Quantum free energy of a crystal with the L1₀ structure at T = 1/4

An infinite crystal has lattice vectors (1, 1, 0), (1, −1, 0) and (0, 0, 2), with A of mass 3 at (0, 0, 0) and B of mass 1 at (1, 0, 1). Each pair along a unit vector n has energy ½κ(n·(u − u′))² in its displacements, with κ = 2 at distance √2 and κ = 1 at distance 2. With ħ and Boltzmann's constant 1, bound W, the excess of the quantum over the classical free energy per mode.

Bounds are rounded outwards (lower ones down, upper ones up), and the gaps between them come from the printed numbers.

W is the mean of g = T ln(sinh y/y), y = 2√x, over the eigenvalues x = ω² of D, the matrix of force constants with each row divided by the mass of its site. As a sum of T ln(1 + x/ν²) over Matsubara frequencies ν, g(x) has derivatives of alternating sign. Since (a − b)² ≤ 2a² + 2b² for each spring, x is at most twice the highest ω² of one atom with the rest clamped, so x ≤ 20.

Site A has four springs of 2 to mass 3, eight springs of 2 to mass 1 and six springs of 1 to mass 3, so its own block of D has eigenvalues 10/3, 10/3, 10/3 and it adds to tr D² 3×(10/3)² + 4×4/9 + 8×4/3 + 6×1/9 = 418/9.
Site B has eight springs of 2 to mass 3, four springs of 2 to mass 1 and six springs of 1 to mass 1, so its own block of D has eigenvalues 10, 10, 10 and it adds to tr D² 3×10² + 8×4/3 + 4×4 + 6×1 = 998/3.

For k = 0, 1, …, the moments mₖ = ⟨xᵏ⟩ begin 1, 20/3, 1706/27, 19096/27, 2083522/243, 79362200/729. The means of (20 − x)xᵏ begin 40/3, 1894/27, 5008/9, 1353758/243, 45649120/729.

A Gauss, Radau or Lobatto rule replaces the spectrum by a few weighted nodes with the same moments up to order K, fixing none, one or both ends of x's range as nodes. The others are the roots of a polynomial that is orthogonal under the weight which vanishes at those ends. The rule integrates a Hermite interpolant of g, whose remainder has one sign, so rules with a node at 0 give lower bounds and the others upper bounds.
K = 1: Lobatto gives (2/3) g(0) + (1/3) g(20), so W ≥ 0.505.
   Gauss gives g(20/3), so W ≤ 0.708.
K = 2: Radau gives (253/853) g(0) + (600/853) g(853/90), so W ≥ 0.641.
   Radau gives 0.9046 g(947/180) + (253/2653) g(20) ≈ 0.5362 + 0.1445, so W ≤ 0.681.
K = 3: Lobatto gives 0.2245 g(0) + 0.7328 g(7512/947) + 0.042686 g(20) ≈ 0 + 0.58828 + 0.06467, so W ≥ 0.652.
   Gauss, from the roots of 6831x² − 104256x + 263422, gives 0.6087 g(3.196) + 0.3913 g(12.07) ≈ 0.245 + 0.422, so W ≤ 0.667.
K = 4: Radau, from the roots of 1185399x² − 20458494x + 68143397, gives 0.097634 g(0) + 0.587104 g(4.50864) + 0.31526 g(12.75) ≈ 0 + 0.30929 + 0.35328, so W ≥ 0.6625.
   Radau, from the roots of 315243x² − 4447188x + 10241009, gives 0.557979 g(2.89823) + 0.431223 g(11.2089) + 0.0107982 g(20) ≈ 0.207204 + 0.442143 + 0.016360, so W ≤ 0.6658.

Gaps are relative to the last row's midpoint, W ≈ 0.665, and some odd K are skipped.
K | W ≥ | W ≤ | gap/W
5 | 0.6636 | 0.6650 | 0.21%
6 | 0.66443 | 0.66483 | 0.060%
7 | 0.66452 | 0.66470 | 0.027%
8 | 0.664606 | 0.664672 | 0.0099%
10 | 0.664636 | 0.664647 | 0.0017%
12 | 0.6646409 | 0.6646429 | 0.00030%
These rules and 12 exact moments took 0.5 s. The Wigner–Kirkwood series begins 10/9 − 1706/1215 + 43648/10935 − 2381168/164025 ≈ −10.82, with growing terms. Over a range of T, K = 8 gives:
T | W ≥ | W ≤
1 | 0.259028 | 0.259029
1/2 | 0.447537 | 0.447538
1/4 | 0.664606 | 0.664672
1/8 | 0.85369 | 0.85436
1/16 | 0.9906 | 0.9924

Doubling the mass of every A changes the moments to 1, 35/6, 6149/108, 69713/108, 30215281/3888, …, and K = 12 then gives 0.5780927 ≤ W′ ≤ 0.5780950. The reduced isotopic partition-function ratio r per A has ln r = 6(W − W′)/T, so 2.07710 ≤ ln r ≤ 2.07721, where Bigeleisen and Mayer's first-order formula gives 3.33.